Temple's inequality for a quartic single well

(a) A particle on the line has H = −d²/dx² + V with V = x⁴/10 − x³/5 + x/2 (ħ²/2m = 1). E₀ is its lowest energy. Enclose E₀ from the mean and variance of H in simple states, with a proved bound on the next level.
(b) As in (a), with V = x⁴/2 − x³/5 + x/2.
(c) As in (a), with V = x⁴ − x³/5 + x/2.

Bounds are rounded outwards (lower ones down, upper ones up), ρ is rounded down, and energy variances are rounded up. Gaps and percentages come from the rounded numbers as printed.

(a) Let E₁ be the next level. The harmonic potential V₀ = 9x²/25 has levels eₙ = (3/5)(2n + 1). Since
  V − V₀ + 3/5 = x⁴/10 − x³/5 − 9x²/25 + x/2 + 3/5 = (1/10)(x² − x − 7/3)² + (1/150)(x + 5/2)² + 1/72 ≥ 0
min–max gives E₁ ≥ 9/5 − 3/5 = 6/5.

If E₁ ≥ ρ, then (H − E₀)(H − ρ) ≥ 0, so a state of mean energy η < ρ and variance σ² gives Temple's bounds η − σ²/(ρ − η) ≤ E₀ ≤ η. Take ρ = 6/5.

For ψ = φ = e^(−3x²/8), (H − 1)ψ = (x⁴/10 − x³/5 − 9x²/16 + x/2 − 1/4)φ. Averaging over the normalized φ², x is Gaussian with mean 0 and variance 2/3, so ⟨x⟩ = 0, ⟨x²⟩ = 2/3, ⟨x³⟩ = 0, ⟨x⁴⟩ = 4/3, ⟨x⁵⟩ = 0, ⟨x⁶⟩ = 40/9, ⟨x⁷⟩ = 0 and ⟨x⁸⟩ = 560/27. Then
  (ψ, (H − 1)ψ) = ⟨x⁴/10 − x³/5 − 9x²/16 + x/2 − 1/4⟩ = 2/15 − 3/8 − 1/4 = −59/120
  ‖(H − 1)ψ‖² = ⟨x⁸/100 − x⁷/25 − 29x⁶/400 + 13x⁵/40 + 17x⁴/256 − 37x³/80 + 17x²/32 − x/4 + 1/16⟩ = 28/135 − 29/90 + 17/192 + 17/48 + 1/16 = 3373/8640
so η = 1 − 59/120 = 61/120 and σ² = 3373/8640 − (59/120)² < 0.149. Thus E₀ ≥ 61/120 − 0.149/(6/5 − 61/120) = 14587/49800 > 0.292.

So 0.292 ≤ E₀ ≤ 0.509, a gap of 30% of the zero-point energy (0.731). Numerically (uncertified) E₀ ≈ 0.4719. On the same scale the lower bound misses it by 25%, and the upper by 5.1%. By Eckart's inequality this state has a squared overlap of at least (ρ − η)/(ρ − E₀) ≥ (83/120)/(6/5 − 0.292) ≥ 0.76 with the true one.

(b) The harmonic potential V₀ = x² + x/3 has levels eₙ = (2n + 1) − 1/36. Since
  V − V₀ + 5/8 = x⁴/2 − x³/5 − x² + x/6 + 5/8 = (1/2)(x² − x/5 − 11/10)² + (2/25)(x − 1/3)² + 1/90 ≥ 0
min–max gives E₁ ≥ 107/36 − 5/8 = 169/72.

Take ρ = 7/3.

For ψ = φ = e^(−2x²/3), (H − 1)ψ = (x⁴/2 − x³/5 − 16x²/9 + x/2 + 1/3)φ. Averaging over the normalized φ², x is Gaussian with mean 0 and variance 3/8, so ⟨x⟩ = 0, ⟨x²⟩ = 3/8, ⟨x³⟩ = 0, ⟨x⁴⟩ = 27/64, ⟨x⁵⟩ = 0, ⟨x⁶⟩ = 405/512, ⟨x⁷⟩ = 0 and ⟨x⁸⟩ = 8505/4096. Then
  (ψ, (H − 1)ψ) = ⟨x⁴/2 − x³/5 − 16x²/9 + x/2 + 1/3⟩ = 27/128 − 2/3 + 1/3 = −47/384
  ‖(H − 1)ψ‖² = ⟨x⁸/4 − x⁷/5 − 391x⁶/225 + 109x⁵/90 + 1334x⁴/405 − 86x³/45 − 101x²/108 + x/3 + 1/9⟩ = 8505/16384 − 3519/2560 + 667/480 − 101/288 + 1/9 = 4825/16384
so η = 1 − 47/384 = 337/384 and σ² = 4825/16384 − (47/384)² = 161/576. Thus E₀ ≥ 337/384 − (161/576)/(7/3 − 337/384) > 0.685.

So 0.685 ≤ E₀ ≤ 0.878, a gap of 19% of the zero-point energy (1.02). Numerically (uncertified) E₀ ≈ 0.8257. On the same scale the lower bound misses it by 14%, and the upper by 5.1%. By Eckart's inequality this state has a squared overlap of at least (ρ − η)/(ρ − E₀) ≥ (559/384)/(7/3 − 0.685) ≥ 0.88 with the true one.

(c) The harmonic potential V₀ = 16x²/9 + 16x/45 has levels eₙ = (4/3)(2n + 1) − 4/225. Since
  V − V₀ + 7/8 = x⁴ − x³/5 − 16x²/9 + 13x/90 + 7/8 = (x² − x/10 − 9/10)² + (11/900)(x − 16/11)² + 31/792 ≥ 0
min–max gives E₁ ≥ 896/225 − 7/8 = 5593/1800.

Take ρ = 31/10.

For ψ = φ = e^(−3x²/4), (H − 1)ψ = (x⁴ − x³/5 − 9x²/4 + x/2 + 1/2)φ. Averaging over the normalized φ², x is Gaussian with mean 0 and variance 1/3, so ⟨x⟩ = 0, ⟨x²⟩ = 1/3, ⟨x³⟩ = 0, ⟨x⁴⟩ = 1/3, ⟨x⁵⟩ = 0, ⟨x⁶⟩ = 5/9, ⟨x⁷⟩ = 0 and ⟨x⁸⟩ = 35/27. Then
  (ψ, (H − 1)ψ) = ⟨x⁴ − x³/5 − 9x²/4 + x/2 + 1/2⟩ = 1/3 − 3/4 + 1/2 = 1/12
  ‖(H − 1)ψ‖² = ⟨x⁸ − 2x⁷/5 − 223x⁶/50 + 19x⁵/10 + 469x⁴/80 − 49x³/20 − 2x² + x/2 + 1/4⟩ = 35/27 − 223/90 + 469/240 − 2/3 + 1/4 = 769/2160
so η = 1 + 1/12 = 13/12 and σ² = 769/2160 − (1/12)² = 377/1080. Thus E₀ ≥ 13/12 − (377/1080)/(31/10 − 13/12) = 3965/4356 > 0.910.

So 0.910 ≤ E₀ ≤ 1.084, a gap of 14% of the zero-point energy (1.21). Numerically (uncertified) E₀ ≈ 1.0470. On the same scale the lower bound misses it by 11%, and the upper by 3.1%. By Eckart's inequality this state has a squared overlap of at least (ρ − η)/(ρ − E₀) ≥ (121/60)/(31/10 − 0.91) ≥ 0.92 with the true one.